Raising a lower bound with dressed operators: 8 electrons in 6 orbitals of Fe(CN)₄²⁻

Fe(CN)₄²⁻, tetrahedral at the metal. Bond lengths in Å: C4–N5, C8–N9 1.17. We keep 8 electrons in 6 atom-centred combinations of RHF/6-31G orbitals, and freeze the other 72. They are 1 = sp(N9), 2 = dyz(Fe), 3 = p(C4), 4 = p(N5), 5 = p(C8), 6 = p(N9).

Let a_p and b_p remove an up and a down electron from orbital p, and E_pq = a_p†a_q + b_p†b_q. Then H = Σ h_pq E_pq + ½ Σ (pq|rs) (E_pq E_rs − δ_qr E_ps) is defined by these rounded integrals, with h_pq = h_qp and (pq|rs) = (qp|rs) = (rs|pq). Any others are set to zero. That can drop small repulsion integrals, apart from their mean field, which we add to h. With that and the rounding, this H is only a model of the active space. Energies are in millihartree.
h11 = −2517, h22 = −2144, h33 = −1450, h44 = −1322, h55 = −1832, h66 = −2331, h12 = −2, h13 = 4, h14 = −3, h15 = 1, h16 = 9, h23 = −22, h24 = 8, h25 = −17, h26 = 2, h34 = −175, h35 = −12, h36 = 7, h45 = 7, h46 = −3, h56 = −142
(11|11) = 751, (11|22) = 153, (11|33) = 119, (11|44) = 99, (11|55) = 312, (11|66) = 649, (22|22) = 863, (22|33) = 266, (22|44) = 168, (22|55) = 266, (22|66) = 168, (33|33) = 620, (33|44) = 365, (33|55) = 171, (33|66) = 128, (44|44) = 731, (44|55) = 128, (44|66) = 104, (55|55) = 620, (55|66) = 365, (66|66) = 731
(15|15) = 4, (16|16) = 92, (34|34) = 6, (56|56) = 6
(11|25) = −3, (11|26) = 3, (11|56) = −21, (22|23) = −12, (22|24) = 3, (22|25) = −12, (22|26) = 3, (22|34) = −7, (22|35) = 4, (22|36) = −2, (22|45) = −2, (22|56) = −7, (33|13) = 2, (33|16) = −4, (33|23) = −4, (33|34) = −11, (33|35) = −3, (33|56) = −3, (44|16) = −3, (44|23) = −3, (44|24) = 3, (44|34) = −16, (44|35) = −2, (55|25) = −4, (55|34) = −3, (55|35) = −3, (55|56) = −11, (66|16) = −2, (66|25) = −3, (66|26) = 3, (66|35) = −2, (66|56) = −16
(15|16) = −9

E₀ is the lowest energy of this finite-basis H for 8 electrons with total spin 0. ⟨H⟩ is linear in the moments γ_pq = ⟨E_pq⟩ and Γ(pq|rs) = ⟨E_pq E_rs⟩ − δ_qr γ_ps, the spin-free one- and two-electron reduced density matrices (RDMs). As H is real, we can take the state to be real, with γ_pq = γ_qp and Γ(pq|rs) = Γ(rs|pq) = Γ(qp|sr). Minimizing ⟨H⟩ over all values of the moments that meet a chosen set of necessary conditions is a semidefinite program, and gives a lower bound (the variational 2-RDM method, or bootstrap).

Our operators are the excitations E_pq, the triplet excitations M_pq = √6 b_p†a_q, the singlet pairs S_pq = b_q a_p + b_p a_q, the triplet pairs T_pq = √6 a_q a_p, the hole pairs S† and T†, and c_p = √2 a_p and c†. The square roots only clear fractions. Averaging a state over all directions of its spin leaves γ and Γ unchanged, so we always do so, for trial states too. Then γ and Γ determine the averages of our operators' products. Normal ordering gives
⟨E_pq†E_rs⟩ = δ_pr γ_qs + Γ(qp|rs)
⟨M_pq†M_rs⟩ = 3δ_pr γ_qs − Γ(qp|rs) − 2Γ(qs|rp)

The N-representability conditions that we impose are:
- Sum rules, two for the number of electrons and one for the total spin: Σ γ_pp = 8, Σ_r Γ(pq|rr) = 7γ_pq and Σ_r Γ(pr|rq) = −2γ_pq.
- Box bounds: 0 ≤ γ_pp ≤ 2, 0 ≤ Γ(pp|qq) ≤ 4, and any other γ is within ±1 and Γ within ±2.
- ⟨A†A⟩ ≥ 0 for each single operator A above.
- The square O†O has ⟨O†O⟩ ≥ 0 for every real combination O of the operators in a chosen basis, so that their moment matrix ⟨A†B⟩ is positive semidefinite. It has a block for each type of operator, and the constant 1 counts as type E. Complete blocks give the P (S, T), Q (S†, T†) and G (E, M) conditions.

This H is small enough to diagonalize, so we do that first. To make a trial state, we take the main kets of the exact lowest state, and optimize and round their amplitudes. This trial state, which we don't normalize, gives an upper bound. In its kets, pq creates the singlet pair a_p†b_q† + a_q†b_p†, and pp creates a_p†b_p†.
ψ = 200|11 22 34 56⟩ + 172|11 22 44 56⟩ + 171|11 22 34 66⟩ + 144|11 22 44 66⟩ + 114|11 22 34 55⟩ + 113|11 22 33 56⟩ + 99|11 22 44 55⟩ + 98|11 22 33 66⟩ + 64|11 22 33 55⟩ − 18|11 24 33 56⟩ + 18|11 25 34 66⟩ − 18|11 26 34 55⟩ + 17|11 23 44 56⟩ − 15|11 24 33 66⟩ − 15|11 26 44 55⟩ + 14|11 23 44 66⟩ + 14|11 25 44 66⟩ − 11|11 24 33 55⟩ + 11|11 25 33 66⟩ − 11|11 26 33 55⟩ − 11|22 34 55 66⟩ + 10|11 23 44 55⟩ − 9|22 44 55 66⟩ − 6|22 33 55 66⟩ + 2|14 22 33 56⟩ + 2|14 22 33 66⟩ − |13 22 44 56⟩
Its energy is U ≈ −9356.849, and its correlation energy, counted from the determinant of its most occupied natural orbitals, is 55. The orbitals hold 2.00, 1.98, 0.87, 1.14, 0.88 and 1.14 electrons, each rounded separately. By the gap we mean U minus the lower bound, and by a gain or loss a rise or fall of the lower bound. We also solve with complete blocks beforehand, and use that bound and E₀ to judge our progress and decide when to stop.

We start with these operators in the basis:
Complete blocks: S, S†, T, T†
The bound is then −9363.69.

The solver's cost grows with the size of the moment matrix, so here we add dressed operators: fixed combinations of up to 6 terms, each of which takes only one row. To find candidates, we take the matrix that each block would have if it were complete, as 1 − θ times its value at the minimizer plus θ times its value in ψ. We search it for small submatrices with a negative eigenvalue, and round the lowest eigenvectors of the most promising. There are three ways to use each: imposing only its own square, adding it to the basis as one operator, so that it can mix with the others in its block, and adding each of its terms separately. Each way includes the one before. At each step we try each candidate as one operator, and keep the one that gains most. Afterwards we compare the three ways for the winner and a random sample of the others. Choices are made before rounding, and ties or very near ties are broken arbitrarily. Gains, losses and computed bounds follow from the rounded gaps, so a very small gain or loss shows as zero. Moments, matrix entries, weights and other diagnostics are each rounded from unrounded values, so they can disagree in the last digits, or show as zero when small. Numbers are computed in floating point unless they are called proved. Proved bounds are rounded outwards, and the windows between them come from the printed numbers, as do percentages. By the minimizer we mean the optimal moments, taken near their analytic centre if they aren't unique.

The dual solution is a certificate: it writes ⟨H⟩ as the bound plus nonnegative terms, such as weighted squares. A term's slack is its value in ψ, so the slacks add up to the gap and show where the bound, or ψ, falls short. In a tight certificate, an operator's square can therefore have a large weight only if the operator nearly annihilates ψ. A certificate's split into squares isn't unique, so squares that we quote in different places can come from different splits. If a square averages to −v at the minimizer, forcing it up to zero should raise the bound by about kv²/2, where k is its stiffness. A new operator often gains more than that, since it allows other squares too. One extra solve gives the stiffness of every square: 1/k = gᵀ(∇²Φ)⁻¹g, where g is the gradient of that average with respect to the independent moments, and Φ = −μ Σ log det is the interior-point solver's barrier, summed over the blocks and scalar inequalities, at the central path's point with μ = gap/200.

Step 1. The gap is 6.84. We try 9 candidates, and show 5.
Terms with most slack, taking at most one from each block: the square of T46† + 0.42 T45† + 0.34 T24† − 0.27 T26† + … with weight 13 has 2.4; the square of S35† + 0.97 S45† − 0.9 S46† − 0.64 S36† + … with weight 7.0 has 1.3.
The minimizer has Γ(44|55) = 1.26 (1.00 in ψ). For A = E44, B = E55 and C = E43,
⟨A†A⟩ = γ44 + Γ(44|44) = 1.61
⟨A†B⟩ = Γ(44|55) = 1.26, ⟨B†B⟩ = γ55 + Γ(55|55) = 1.10
⟨A†C⟩ = γ34 + Γ(34|44) = 1.50, ⟨B†C⟩ = Γ(34|55) = 0.77, ⟨C†C⟩ = γ33 + Γ(34|43) = 1.54
So O = A − 0.7B − 0.6C has ⟨O†O⟩ = −0.21, against 0.20 in ψ.
θ | O | ⟨O†O⟩ | in ψ | k | kv²/2 | gain from its square | as one operator | as separate terms
0 | E44 + E66 − 0.7 E33 − 0.7 E55 − 0.6 E43 − 0.6 E65 | −1.0 | 0.58 | 5.8 | 2.9 | 1.77 | 1.77 | 2.41
0 | E55 + E65 − 0.9 E44 − 0.7 E66 | −0.58 | 0.37 | 17 | 2.9 | 1.80 | 1.80 | 2.31
0.7 | E55 − 0.8 E44 + 0.7 E65 − 0.6 E66 + 0.4 E43 − 0.4 E56 | −0.51 | 0.043 | 55 | 7.2 | 2.84 | 2.84 | 5.42
0 | E44 − 0.7 E55 − 0.6 E43 | −0.21 | 0.20 | 62 | 1.4 | 1.23 | 1.23 | 1.57
0 | M43 + 0.5 M33 − 0.2 M65 | −0.084 | 0.039 | 89 | 0.31 | 0.29 | 0.29 | 0.48
We keep E55 − 0.8 E44 + 0.7 E65 − 0.6 E66 + 0.4 E43 − 0.4 E56. The operator E56 − 1.1 E55 takes an electron from the antibonding combination of p(N9) and p(C8), φ6 − 1.1φ5 (where φ_p is orbital p), which holds only 0.07 electrons. So its square averages to only 0.24 in ψ, against 1.8 for E56 alone.

Step 2. The gap is 4.00. We try 11 candidates, and show 6.
The minimizer has Γ(35|63) = −0.434 (−0.404 in ψ; coefficient 0 in ⟨H⟩), Γ(36|63) = −0.541 (−0.50 in ψ; coefficient 0 in ⟨H⟩), γ33 = 0.873 and Γ(35|53) = −0.359. For O = E63 + 0.8 E53,
⟨O†O⟩ = [γ33 + Γ(36|63)] + 0.64[γ33 + Γ(35|53)] + 1.6Γ(35|63) = 0.332 + 0.329 − 0.694 = −0.033, against 0.043 in ψ.
θ | O | ⟨O†O⟩ | in ψ | k | kv²/2 | gain from its square | as one operator | as separate terms
0 | E33 + 0.9 E43 − 0.9 E44 − 0.5 E34 − 0.2 E65 | −0.093 | 0.028 | 1100 | 4.8 | 1.01 | 1.39 | 2.98
0 | E63 + 0.8 E53 | −0.033 | 0.043 | 1500 | 0.82 | 0.34 | 0.34 | 0.35
0.7 | E33 − E44 + 0.9 E43 − 0.5 E34 − 0.1 E65 | −0.090 | 0.0084 | 1500 | 6.1 | 1.96 | 2.46 | 2.98
0 | M34 + 0.8 M44 + 0.1 M65 | −0.11 | 0.013 | 290 | 1.8 | 0.91 | 0.91 | 1.06
0 | M65 + 0.6 M55 | −0.081 | 0.0043 | 1200 | 3.9 | 0.97 | 0.97 | 1.00
0 | M34 + 0.8 M44 | −0.10 | 0.007 | 570 | 2.9 | 1.01 | 1.01 | 1.06
We keep E33 − E44 + 0.9 E43 − 0.5 E34 − 0.1 E65. The operator E34 − 1.2 E33 takes an electron from the antibonding combination of p(N5) and p(C4), φ4 − 1.2φ3, which holds only 0.07 electrons. So its square averages to only 0.23 in ψ, against 1.8 for E34 alone.

Step 3. The gap is 1.541. We try 8 candidates, and show 4.
Slack in each block or other part of the certificate, leaving out any that rounds to zero: single operators 0.01, E 0.31, S 0.36, S† 0.23, T† 0.63.
The minimizer has Γ(56|66) = 0.564 (0.557 in ψ; coefficient −32 in ⟨H⟩, counting every term with this moment), Γ(55|66) = 0.683 (0.672 in ψ), Γ(66|66) = 0.488 (0.482 in ψ), γ66 = 1.138 and Γ(56|65) = 0.643. For O = M56 + 0.9 M66,
⟨O†O⟩ = [3γ66 − 2Γ(55|66) − Γ(56|65)] + 0.81[3γ66 − 3Γ(66|66)] − 5.4Γ(56|66) = 1.405 + 1.580 − 3.046 = −0.061, against 0.0048 in ψ.
θ | O | ⟨O†O⟩ | in ψ | k | kv²/2 | gain from its square | as one operator | as separate terms
0 | E65 − 0.7 E34 + 0.7 E55 − 0.6 E66 + 0.5 E33 − 0.5 E44 | −0.10 | 0.17 | 16 | 0.080 | 0.059 | 0.232 | 0.576
0 | E65 + 0.9 E55 − 0.7 E44 − 0.5 E34 − 0.4 E66 | −0.071 | 0.12 | 33 | 0.083 | 0.061 | 0.155 | 0.444
0.7 | E15 + 0.9 E33 − 0.9 E44 + 0.8 E43 − 0.5 E34 − 0.1 E61 | −0.080 | 0.0065 | 7.3 | 0.023 | 0.015 | 0.023 | 0.566
0 | M56 + 0.9 M66 | −0.061 | 0.0048 | 31 | 0.058 | 0.048 | 0.048 | 0.054
We keep E65 − 0.7 E34 + 0.7 E55 − 0.6 E66 + 0.5 E33 − 0.5 E44. The operator E33 − 0.9 E34 takes an electron from the antibonding combination of p(C4) and p(N5), φ3 − 0.9φ4, which holds only 0.07 electrons. So its square averages to only 0.19 in ψ, against 1.1 for E33 alone.

Step 4. The gap is 1.309. We try 10 candidates, and show 6.
Terms with most slack: the square of E33 + 0.89 E43 − 0.79 E44 − 0.5 E65 + … with weight 15 has 0.30; the square of T24† − T26† + 0.94 T34† − 0.75 T15† + … with weight 21 has 0.18.
The off-diagonal moments that lower the minimizer's energy most, relative to ψ, are γ23 = 0.110 (0.104 in ψ; coefficient −44 in ⟨H⟩), γ35 = 0.014 (0.005 in ψ; coefficient −24 in ⟨H⟩) and Γ(16|33) = 0.024 (0.000 in ψ; coefficient −8 in ⟨H⟩).
The minimizer has Γ(26|33) = −0.101 (−0.080 in ψ; coefficient 0 in ⟨H⟩). For A = M23, B = M24, C = M63 and D = M64,
⟨A†A⟩ = 3γ33 − 2Γ(22|33) − Γ(23|32) = 0.0395
⟨A†B⟩ = 3γ34 − 2Γ(22|34) − Γ(23|42) = 0.0320, ⟨B†B⟩ = 3γ44 − 2Γ(22|44) − Γ(24|42) = 0.0276
⟨A†C⟩ = −Γ(23|36) − 2Γ(26|33) = 0.1577, ⟨B†C⟩ = −Γ(24|36) − 2Γ(26|34) = 0.1027, ⟨C†C⟩ = 3γ33 − 2Γ(33|66) − Γ(36|63) = 1.098
⟨A†D⟩ = −Γ(23|46) − 2Γ(26|43) = 0.169, ⟨B†D⟩ = −Γ(24|46) − 2Γ(26|44) = 0.132, ⟨C†D⟩ = 3γ34 − 2Γ(34|66) − Γ(36|64) = 1.247, ⟨D†D⟩ = 3γ44 − 2Γ(44|66) − Γ(46|64) = 1.51
So O = A − B − 0.3C + 0.2D has ⟨O†O⟩ = −0.0055, against 0.012 in ψ.
θ | O | ⟨O†O⟩ | in ψ | k | kv²/2 | gain from its square | as one operator | as separate terms
0 | E15 − 0.8 E16 − 0.8 E44 + 0.7 E33 + 0.6 E43 − 0.36 E34 | −0.051 | 0.018 | 8.0 | 0.010 | 0.002 | 0.006 | 0.343
0 | E15 − 0.6 E44 + 0.5 E33 + 0.5 E43 − 0.3 E34 | −0.021 | 0.0063 | 28 | 0.006 | 0.001 | 0.003 | 0.327
0.7 | E15 − 0.6 E44 + 0.55 E33 + 0.5 E43 − 0.3 E34 − 0.06 E61 | −0.033 | 0.0020 | 24 | 0.013 | 0.002 | 0.006 | 0.362
0 | E23 − E55 + 0.9 E66 − 0.8 E65 + 0.5 E56 | −0.016 | 0.012 | 220 | 0.028 | 0.026 | 0.196 | 0.373
0.7 | M43 + M65 − 0.6 M44 − 0.6 M66 − 0.1 M42 − 0.1 M62 | −0.069 | 0.0046 | 0.50 | 0.001 | 0.000 | 0.000 | 0.000
0 | M23 − M24 − 0.3 M63 + 0.2 M64 | −0.0055 | 0.012 | 1000 | 0.015 | 0.015 | 0.015 | 0.034
We keep E23 − E55 + 0.9 E66 − 0.8 E65 + 0.5 E56. The operator E65 − 0.9 E66 takes an electron from the antibonding combination of p(C8) and p(N9), φ5 − 0.9φ6, which holds only 0.07 electrons. So its square averages to only 0.15 in ψ, against 1.5 for E65 alone.

Step 5. The gap is 1.113. We try 9 candidates, and show 5.
Slack by part: E 0.39, S 0.24, S† 0.22, T† 0.26.
The minimizer has Γ(34|65) = 0.892 (0.866 in ψ; coefficient 0 in ⟨H⟩) and Γ(35|64) = −0.422 (−0.433 in ψ; coefficient 0 in ⟨H⟩). For A = M43, B = M65, C = M33 and D = M55,
⟨A†A⟩ = 3γ33 − 2Γ(33|44) − Γ(34|43) = 0.650
⟨A†B⟩ = −Γ(34|65) − 2Γ(35|64) = −0.048, ⟨B†B⟩ = 3γ55 − 2Γ(55|66) − Γ(56|65) = 0.653
⟨A†C⟩ = −3Γ(33|34) = −1.128, ⟨B†C⟩ = −Γ(33|56) − 2Γ(35|63) = −0.002, ⟨C†C⟩ = 3γ33 − 3Γ(33|33) = 1.97
⟨A†D⟩ = −Γ(34|55) − 2Γ(35|54) = 0.001, ⟨B†D⟩ = −3Γ(55|56) = −1.128, ⟨C†D⟩ = −Γ(33|55) − 2Γ(35|53) = 0.014, ⟨D†D⟩ = 3γ55 − 3Γ(55|55) = 1.96
So O = A + B + 0.6C + 0.6D has ⟨O†O⟩ = −0.077, against 0.010 in ψ.
θ | O | ⟨O†O⟩ | in ψ | k | kv²/2 | gain from its square | as one operator | as separate terms
0 | E15 + 0.6 E33 − 0.6 E44 + 0.5 E43 − 0.3 E34 | −0.025 | 0.0054 | 25 | 0.008 | 0.002 | 0.005 | 0.174
0 | E16 + E25 − 0.7 E26 − 0.2 E33 | −0.0044 | 0.016 | 610 | 0.006 | 0.006 | 0.046 | 0.167
0 | M43 + M65 + 0.6 M33 + 0.6 M55 | −0.077 | 0.010 | 0.70 | 0.002 | 0.001 | 0.001 | 0.001
0 | M43 + 0.9 M65 + 0.6 M33 + 0.5 M55 + 0.3 M15 | −0.076 | 0.0089 | 0.81 | 0.002 | 0.001 | 0.001 | 0.005
0.7 | M43 + M65 + 0.6 M33 − 0.6 M66 − 0.1 M62 − 0.03 M42 | −0.082 | 0.0050 | 0.67 | 0.002 | 0.001 | 0.001 | 0.001
We keep E16 + E25 − 0.7 E26 − 0.2 E33. To see why E25 and E33 go together, note that E25|11 26 34 55⟩ = −E33|11 22 34 56⟩. These kets have amplitudes −18 and 200 in ψ, so they cancel in E25 − 0.09 E33. Its square averages to 0.012 in ψ, against 0.020 for E25 alone.

Step 6. The gap is 1.067. We try 9 candidates, and show 5.
θ | O | ⟨O†O⟩ | in ψ | k | kv²/2 | gain from its square | as one operator | as separate terms
0 | E15 + 0.7 E44 − 0.6 E33 − 0.6 E43 − 0.5 E16 + 0.35 E34 | −0.041 | 0.0052 | 63 | 0.053 | 0.045 | 0.075 | 0.234
0 | E15 − 0.6 E33 + 0.6 E44 − 0.5 E43 + 0.3 E34 | −0.027 | 0.0054 | 98 | 0.036 | 0.035 | 0.051 | 0.210
0.7 | E15 − 0.6 E33 + 0.6 E44 − 0.5 E43 + 0.32 E34 − 0.04 E61 | −0.030 | 0.0019 | 93 | 0.042 | 0.042 | 0.056 | 0.229
0.7 | E15 − 0.7 E33 + 0.7 E44 − 0.6 E43 + 0.4 E34 | −0.036 | 0.0027 | 76 | 0.049 | 0.043 | 0.067 | 0.210
0 | M23 − 0.6 M24 − 0.33 M44 − 0.3 M33 − 0.07 M63 | −0.0048 | 0.0048 | 1200 | 0.014 | 0.015 | 0.015 | 0.021
We keep E15 + 0.7 E44 − 0.6 E33 − 0.6 E43 − 0.5 E16 + 0.35 E34. The operator E43 − 0.9 E44 takes an electron from the antibonding combination of p(C4) and p(N5), φ3 − 0.9φ4, which holds only 0.07 electrons. So its square averages to only 0.15 in ψ, against 1.5 for E43 alone.

Step 7. The gap is 0.992. We try 8 candidates, and show 5.
The minimizer has Γ(11|13) = −0.015 (−0.008 in ψ; coefficient 0 in ⟨H⟩). For A = M11 and B = M31,
⟨A†A⟩ = 3γ11 − 3Γ(11|11) = 0
⟨A†B⟩ = −3Γ(11|13) = 0.045, ⟨B†B⟩ = 3γ11 − 2Γ(11|33) − Γ(13|31) = 3.36
So O = A − 0.01B has ⟨O†O⟩ = −0.00056, against 0.000091 in ψ.
θ | O | ⟨O†O⟩ | in ψ | k | kv²/2 | gain from its square | as one operator | as separate terms
0 | E66 − 0.9 E55 − 0.8 E65 + 0.53 E56 − 0.4 E33 + 0.25 E34 | −0.015 | 0.013 | 330 | 0.037 | 0.029 | 0.114 | 0.172
0.7 | E13 − 0.7 E14 + 0.65 E66 − 0.6 E55 − 0.55 E65 + 0.35 E56 | −0.0072 | 0.00084 | 350 | 0.009 | 0.009 | 0.043 | 0.190
0.7 | M43 + 0.9 M65 − 0.6 M44 + 0.5 M55 − 0.1 M42 | −0.082 | 0.0059 | 0.94 | 0.003 | 0.002 | 0.002 | 0.002
0 | M11 − 0.01 M31 | −0.00056 | 0.000091 | 25000 | 0.004 | 0.015 | 0.015 | 0.015
0 | M23 − M24 − 0.4 M33 − 0.4 M44 | −0.0060 | 0.0067 | 500 | 0.009 | 0.010 | 0.010 | 0.011
We keep E66 − 0.9 E55 − 0.8 E65 + 0.53 E56 − 0.4 E33 + 0.25 E34. Note that E55|11 22 34 55⟩ = E56|11 22 34 56⟩. These kets have amplitudes 114 and 200 in ψ, so they cancel in E55 − 0.57 E56. Its square averages to 0.19 in ψ, against 1.1 for E55 alone.

Step 8. The gap is 0.878. We try 10 candidates, and show 4.
Terms with most slack: the square of E33 + 0.84 E55 − 0.84 E66 − 0.81 E44 + … with weight 13 has 0.17; the square of S56 − 0.73 S55 − 0.68 S66 − 0.04 S34 + … with weight 67 has 0.14.
Off the diagonal, the energy is lowered most by γ23 = 0.109 (0.104 in ψ; coefficient −44 in ⟨H⟩), γ35 = 0.014 (0.005 in ψ; coefficient −24 in ⟨H⟩), Γ(16|61) = −1.1353 (−1.1334 in ψ; coefficient 92 in ⟨H⟩) and γ25 = 0.111 (0.106 in ψ; coefficient −34 in ⟨H⟩).
The minimizer has Γ(11|12) = 0.0019 (0.0007 in ψ; coefficient 0 in ⟨H⟩). For A = M11 and B = M21,
⟨A†A⟩ = 3γ11 − 3Γ(11|11) = 0
⟨A†B⟩ = −3Γ(11|12) = −0.0056, ⟨B†B⟩ = 3γ11 − 2Γ(11|22) − Γ(12|21) = 0.066
So O = A + 0.1B has ⟨O†O⟩ = −0.00046, against 0.00039 in ψ.
θ | O | ⟨O†O⟩ | in ψ | k | kv²/2 | gain from its square | as one operator | as separate terms
0 | E33 + E44 − E55 − E66 − 0.1 E32 + 0.1 E52 | −0.010 | 0.0042 | 140 | 0.007 | 0.006 | 0.042 | 0.278
0 | M43 − 0.7 M56 + 0.7 M65 + 0.6 M33 + 0.53 M55 − 0.43 M66 | −0.040 | 0.0095 | 0.48 | <0.001 | 0.000 | 0.000 | 0.000
0 | M11 + 0.02 M41 | −0.00058 | 0.00059 | 52000 | 0.009 | 0.014 | 0.014 | 0.020
0 | M11 + 0.1 M21 | −0.00046 | 0.00039 | 55000 | 0.006 | 0.011 | 0.011 | 0.015
We keep E33 + E44 − E55 − E66 − 0.1 E32 + 0.1 E52. The sum E55 + E66 counts the electrons in p(C8) and p(N9) together, and that number fluctuates much less than its parts: its variance is 0.014 in ψ, against 0.33 for E66 alone.

Step 9. The gap is 0.836. We try 10 candidates, and show 5.
The minimizer has Γ(11|13) = −0.016 (−0.008 in ψ; coefficient 0 in ⟨H⟩). For A = M11 and B = M31,
⟨A†A⟩ = 3γ11 − 3Γ(11|11) = 0
⟨A†B⟩ = −3Γ(11|13) = 0.049, ⟨B†B⟩ = 3γ11 − 2Γ(11|33) − Γ(13|31) = 3.37
So O = A − 0.01B has ⟨O†O⟩ = −0.00064, against 0.000091 in ψ.
θ | O | ⟨O†O⟩ | in ψ | k | kv²/2 | gain from its square | as one operator | as separate terms
0 | E15 − 0.8 E44 + 0.75 E33 + 0.65 E43 − 0.4 E34 | −0.0057 | 0.0055 | 940 | 0.015 | 0.017 | 0.076 | 0.152
0.7 | E15 − 0.62 E44 + 0.6 E33 + 0.53 E43 − 0.34 E34 − 0.05 E61 | −0.0081 | 0.0012 | 1500 | 0.049 | 0.050 | 0.072 | 0.192
0 | M11 − 0.01 M31 | −0.00064 | 0.000091 | 75000 | 0.015 | 0.022 | 0.022 | 0.023
0 | M11 + 0.02 M41 | −0.00062 | 0.00059 | 51000 | 0.010 | 0.015 | 0.015 | 0.021
0 | M65 − 0.8 M33 − 0.8 M43 + 0.6 M55 + 0.4 M34 | −0.076 | 0.0067 | 0.63 | 0.002 | 0.000 | 0.000 | 0.000
We keep E15 − 0.8 E44 + 0.75 E33 + 0.65 E43 − 0.4 E34. Note that E33|11 22 33 56⟩ = E34|11 22 34 56⟩. These kets have amplitudes 113 and 200 in ψ, so they cancel in E33 − 0.56 E34. Its square averages to 0.19 in ψ, against 1.1 for E33 alone.

Step 10. The gap is 0.760. We try 8 candidates, and show 4.
Slack by part: single operators 0.01, E 0.28, S 0.14, S† 0.14, T† 0.19.
The minimizer has Γ(11|14) = 0.014 (0.005 in ψ; coefficient 0 in ⟨H⟩). For A = M11 and B = M41,
⟨A†A⟩ = 3γ11 − 3Γ(11|11) = 0
⟨A†B⟩ = −3Γ(11|14) = −0.041, ⟨B†B⟩ = 3γ11 − 2Γ(11|44) − Γ(14|41) = 2.58
So O = A + 0.02B has ⟨O†O⟩ = −0.00061, against 0.00059 in ψ.
θ | O | ⟨O†O⟩ | in ψ | k | kv²/2 | gain from its square | as one operator | as separate terms
0 | E13 + 0.6 E66 − 0.54 E55 − 0.5 E65 + 0.3 E56 | −0.0049 | 0.0017 | 1000 | 0.012 | 0.011 | 0.044 | 0.098
0 | M11 + 0.02 M41 | −0.00061 | 0.00059 | 52000 | 0.010 | 0.015 | 0.015 | 0.020
0 | M65 + 0.9 M34 + 0.8 M44 − 0.6 M66 − 0.1 M62 | −0.024 | 0.0040 | 1.1 | <0.001 | 0.000 | 0.000 | 0.001
0.7 | M65 + 0.9 M34 + 0.8 M44 − 0.57 M66 − 0.09 M62 | −0.025 | 0.0022 | 1.1 | <0.001 | 0.000 | 0.000 | 0.001
We keep E13 + 0.6 E66 − 0.54 E55 − 0.5 E65 + 0.3 E56. Note that E65|11 22 34 56⟩ = E66|11 22 34 66⟩. These kets have amplitudes 200 and 171 in ψ, so they cancel in E65 − 1.2 E66. Its square averages to 0.28 in ψ, against 1.5 for E65 alone.

Step 11. The gap is 0.716. We try 9 candidates, and show 5.
The minimizer has Γ(11|13) = −0.013 (−0.008 in ψ; coefficient 0 in ⟨H⟩). For A = M11 and B = M31,
⟨A†A⟩ = 3γ11 − 3Γ(11|11) = 0
⟨A†B⟩ = −3Γ(11|13) = 0.038, ⟨B†B⟩ = 3γ11 − 2Γ(11|33) − Γ(13|31) = 3.38
So O = A − 0.01B has ⟨O†O⟩ = −0.00042, against 0.000091 in ψ.
θ | O | ⟨O†O⟩ | in ψ | k | kv²/2 | gain from its square | as one operator | as separate terms
0 | E16 + 0.65 E44 − 0.6 E33 − 0.55 E43 + 0.3 E34 − 0.05 E51 | −0.0051 | 0.0040 | 530 | 0.007 | 0.005 | 0.027 | 0.084
0 | M11 − 0.01 M31 | −0.00042 | 0.000091 | 89000 | 0.008 | 0.013 | 0.013 | 0.013
0 | M23 − M44 − 0.9 M24 + 0.8 M43 − 0.5 M33 − 0.1 M42 | −0.020 | 0.0068 | 120 | 0.024 | 0.024 | 0.024 | 0.039
0.7 | M23 + 0.85 M43 − 0.54 M44 − 0.4 M24 − 0.08 M42 + 0.06 M53 | −0.014 | 0.0008 | 390 | 0.038 | 0.040 | 0.040 | 0.047
0 | M11 + 0.01 M41 | −0.00036 | 0.00015 | 95000 | 0.006 | 0.012 | 0.012 | 0.012
We keep M23 + 0.85 M43 − 0.54 M44 − 0.4 M24 − 0.08 M42 + 0.06 M53. Note that M43|11 22 33 56⟩ = M44|11 22 34 56⟩. These kets have amplitudes 113 and 200 in ψ, so they cancel in M43 − 0.56 M44. Its square averages to 0.021 in ψ, against 0.64 for M43 alone.

Step 12. The gap is 0.676. We try 8 candidates, and show 5.
The minimizer has Γ(35|64) = −0.448 (−0.433 in ψ; coefficient 0 in ⟨H⟩). For A = M43, B = M65, C = M33 and D = M55,
⟨A†A⟩ = 3γ33 − 2Γ(33|44) − Γ(34|43) = 0.643
⟨A†B⟩ = −Γ(34|65) − 2Γ(35|64) = 0.0158, ⟨B†B⟩ = 3γ55 − 2Γ(55|66) − Γ(56|65) = 0.647
⟨A†C⟩ = −3Γ(33|34) = −1.119, ⟨B†C⟩ = −Γ(33|56) − 2Γ(35|63) = 0.005, ⟨C†C⟩ = 3γ33 − 3Γ(33|33) = 1.961
⟨A†D⟩ = −Γ(34|55) − 2Γ(35|54) = 0.004, ⟨B†D⟩ = −3Γ(55|56) = −1.121, ⟨C†D⟩ = −Γ(33|55) − 2Γ(35|53) = −0.005, ⟨D†D⟩ = 3γ55 − 3Γ(55|55) = 1.956
So O = A − B + 0.6C − 0.6D has ⟨O†O⟩ = −0.027, against 0.010 in ψ.
θ | O | ⟨O†O⟩ | in ψ | k | kv²/2 | gain from its square | as one operator | as separate terms
0 | E16 + 0.62 E44 − 0.6 E33 − 0.53 E43 + 0.31 E34 − 0.05 E51 | −0.0033 | 0.0032 | 590 | 0.003 | 0.003 | 0.021 | 0.074
0 | M43 − M65 + 0.6 M33 − 0.6 M55 | −0.027 | 0.010 | 0.88 | <0.001 | 0.000 | 0.000 | 0.006
0 | M11 + 0.01 M41 | −0.00037 | 0.00015 | 90000 | 0.006 | 0.011 | 0.012 | 0.014
0 | M65 − 0.8 M43 − 0.6 M33 + 0.6 M34 + 0.6 M55 + 0.4 M44 | −0.035 | 0.0078 | 0.51 | <0.001 | 0.000 | 0.000 | 0.011
0.7 | M43 − 0.8 M65 − 0.57 M44 − 0.45 M55 − 0.1 M42 | −0.026 | 0.0029 | 1.4 | <0.001 | 0.000 | 0.000 | 0.001
We keep E16 + 0.62 E44 − 0.6 E33 − 0.53 E43 + 0.31 E34 − 0.05 E51. Since E16 puts an electron into the nearly full sp(N9), it nearly annihilates ψ, and its square averages to only 0.0019 there.

Step 13. The gap is 0.655. We try 10 candidates, and show 5.
Terms with most slack: the square of E33 − 0.95 E44 + 0.8 E43 + 0.58 E55 + … with weight 25 has 0.15; the square of T34† + 0.82 T16† − 0.8 T26† − 0.8 T56† + … with weight 29 has 0.07; the square of S56 − 0.71 S66 − 0.69 S55 + 0.09 S25 + … with weight 66 has 0.07.
Off the diagonal, the energy is lowered most by γ35 = 0.015 (0.005 in ψ; coefficient −24 in ⟨H⟩), Γ(16|61) = −1.1354 (−1.1334 in ψ; coefficient 92 in ⟨H⟩) and γ23 = 0.108 (0.104 in ψ; coefficient −44 in ⟨H⟩).
The minimizer has Γ(35|64) = −0.447 (−0.433 in ψ; coefficient 0 in ⟨H⟩). For A = M43, B = M65, C = M33 and D = M55,
⟨A†A⟩ = 3γ33 − 2Γ(33|44) − Γ(34|43) = 0.643
⟨A†B⟩ = −Γ(34|65) − 2Γ(35|64) = 0.0141, ⟨B†B⟩ = 3γ55 − 2Γ(55|66) − Γ(56|65) = 0.647
⟨A†C⟩ = −3Γ(33|34) = −1.118, ⟨B†C⟩ = −Γ(33|56) − 2Γ(35|63) = 0.006, ⟨C†C⟩ = 3γ33 − 3Γ(33|33) = 1.961
⟨A†D⟩ = −Γ(34|55) − 2Γ(35|54) = 0.002, ⟨B†D⟩ = −3Γ(55|56) = −1.121, ⟨C†D⟩ = −Γ(33|55) − 2Γ(35|53) = 0.002, ⟨D†D⟩ = 3γ55 − 3Γ(55|55) = 1.957
So O = A − B + 0.6C − 0.6D has ⟨O†O⟩ = −0.026, against 0.010 in ψ.
θ | O | ⟨O†O⟩ | in ψ | k | kv²/2 | gain from its square | as one operator | as separate terms
0 | E14 − 0.8 E13 + 0.1 E24 | −0.00032 | 0.00030 | 3000 | <0.001 | 0.000 | 0.003 | 0.039
0 | M43 − M65 + 0.6 M33 − 0.6 M55 | −0.026 | 0.010 | 0.84 | <0.001 | 0.000 | 0.001 | 0.005
0 | M11 − 0.01 M31 | −0.00043 | 0.000091 | 74000 | 0.007 | 0.013 | 0.014 | 0.016
0.7 | M43 − M65 − 0.57 M44 − 0.55 M55 − 0.1 M42 + 0.03 M62 | −0.034 | 0.0026 | 0.83 | <0.001 | 0.001 | 0.001 | 0.003
0 | M65 − 0.8 M43 + 0.7 M34 + 0.6 M55 − 0.5 M33 + 0.5 M44 | −0.038 | 0.012 | 0.43 | <0.001 | 0.000 | 0.001 | 0.008
We keep M11 − 0.01 M31.

Step 14. The gap is 0.641. We try 8 candidates, and show 5.
The minimizer has Γ(35|64) = −0.448 (−0.433 in ψ; coefficient 0 in ⟨H⟩). For A = M43, B = M65, C = M33 and D = M55,
⟨A†A⟩ = 3γ33 − 2Γ(33|44) − Γ(34|43) = 0.643
⟨A†B⟩ = −Γ(34|65) − 2Γ(35|64) = 0.016, ⟨B†B⟩ = 3γ55 − 2Γ(55|66) − Γ(56|65) = 0.647
⟨A†C⟩ = −3Γ(33|34) = −1.118, ⟨B†C⟩ = −Γ(33|56) − 2Γ(35|63) = 0.006, ⟨C†C⟩ = 3γ33 − 3Γ(33|33) = 1.961
⟨A†D⟩ = −Γ(34|55) − 2Γ(35|54) = 0.002, ⟨B†D⟩ = −3Γ(55|56) = −1.121, ⟨C†D⟩ = −Γ(33|55) − 2Γ(35|53) = 0.002, ⟨D†D⟩ = 3γ55 − 3Γ(55|55) = 1.956
So O = A − B + 0.6C − 0.6D has ⟨O†O⟩ = −0.030, against 0.010 in ψ.
θ | O | ⟨O†O⟩ | in ψ | k | kv²/2 | gain from its square | as one operator | as separate terms
0 | E55 − 0.92 E66 − 0.9 E23 + 0.82 E65 − 0.53 E56 − 0.1 E53 | −0.0023 | 0.0037 | 3300 | 0.009 | 0.008 | 0.033 | 0.074
0 | M43 − M65 + 0.6 M33 − 0.6 M55 | −0.030 | 0.010 | 0.83 | <0.001 | 0.001 | 0.001 | 0.006
0.7 | M65 − 0.8 M43 − 0.7 M33 − 0.6 M66 + 0.3 M34 − 0.1 M62 | −0.039 | 0.0039 | 0.75 | 0.001 | 0.001 | 0.001 | 0.008
0.7 | M34 + 0.86 M44 + 0.85 M65 + 0.5 M55 | −0.026 | 0.0029 | 1.1 | <0.001 | 0.001 | 0.001 | 0.004
0 | M65 − 0.9 M43 − 0.8 M33 + 0.6 M55 + 0.3 M34 | −0.038 | 0.0081 | 0.63 | <0.001 | 0.001 | 0.001 | 0.008
We keep E55 − 0.92 E66 − 0.9 E23 + 0.82 E65 − 0.53 E56 − 0.1 E53. Since E23 puts an electron into the nearly full dyz(Fe), it nearly annihilates ψ, and its square averages to only 0.019 there.

Step 15. The gap is 0.608. We try 8 candidates, and show 5.
θ | O | ⟨O†O⟩ | in ψ | k | kv²/2 | gain from its square | as one operator | as separate terms
0 | E55 − 0.97 E66 + 0.85 E65 − 0.55 E56 − 0.06 E43 | −0.00044 | 0.0027 | 61000 | 0.006 | 0.006 | 0.024 | 0.041
0 | M15 − 0.7 M16 − 0.7 M33 − 0.7 M43 + 0.3 M34 + 0.06 M61 | −0.013 | 0.0058 | 5.1 | <0.001 | 0.000 | 0.001 | 0.003
0 | M15 + 0.8 M34 + 0.7 M44 + 0.04 M61 | −0.0065 | 0.0022 | 15 | <0.001 | 0.000 | 0.001 | 0.002
0.7 | M15 + 0.8 M34 + 0.7 M44 − 0.6 M16 + 0.06 M61 | −0.013 | 0.0009 | 7.3 | 0.001 | 0.000 | 0.001 | 0.002
0 | M43 − 0.9 M25 + 0.9 M26 − 0.56 M44 − 0.1 M42 | −0.010 | 0.0023 | 69 | 0.003 | 0.004 | 0.005 | 0.008
We keep E55 − 0.97 E66 + 0.85 E65 − 0.55 E56 − 0.06 E43.

With 15 dressed operators, the bound is −9357.433 and the gap is 0.584. We stop here to keep the program small. The operators' squares alone would leave a gap of 1.072, and their separate terms (26 operators) would leave 0.462.
For comparison, a greedy search with up to 15 plain operators picks these, with the gap after each: E44, E55, E65 and E66 → 4.53; E56 → 1.669; E43 → 1.415; E33 and E34 → 0.965; E52 → 0.834; E26 → 0.790; E32 → 0.741; E24 → 0.682; E23 → 0.625; E36 → 0.572; E16 → 0.531.

Completing every block, which gives all of P, Q and G, would leave a gap of 0.191. Adding the T1 and T2 conditions as well, ⟨O†O + OO†⟩ ≥ 0 for every cubic O, would leave 0.152.

The sum-of-squares certificate for the conditions that we chose, rounded to rational numbers and verified in exact arithmetic, proves E₀ ≥ −9357.433. These are some of its main squares:
weight | operator | slack
100 | T23† − 0.09 T35† + 0.03 T36† + … | 0.02
100 | S25† + 0.1 S35† + 0.04 S66† + 0.04 S55† + … | 0.01
100 | S44† + 0.38 S34† − 0.22 S33† − 0.03 S24† + … | 0.01
94 | T25† + 0.11 T35† − 0.04 T26† + 0.03 T36† + … | 0.02
60 | S34 − 0.74 S33 − 0.68 S44 + 0.13 S23 + … | 0.01
58 | S56 − 0.76 S55 − 0.67 S66 + 0.12 S25 + … | 0.05

With the trial state, we have proved −9357.433 ≤ E₀ ≤ −9356.848, a window of 0.585, or 1.1% of ψ's correlation energy. Our earlier diagonalization gave E₀ ≈ −9357.001, so the lower bound is off by 0.432 and the upper by 0.153.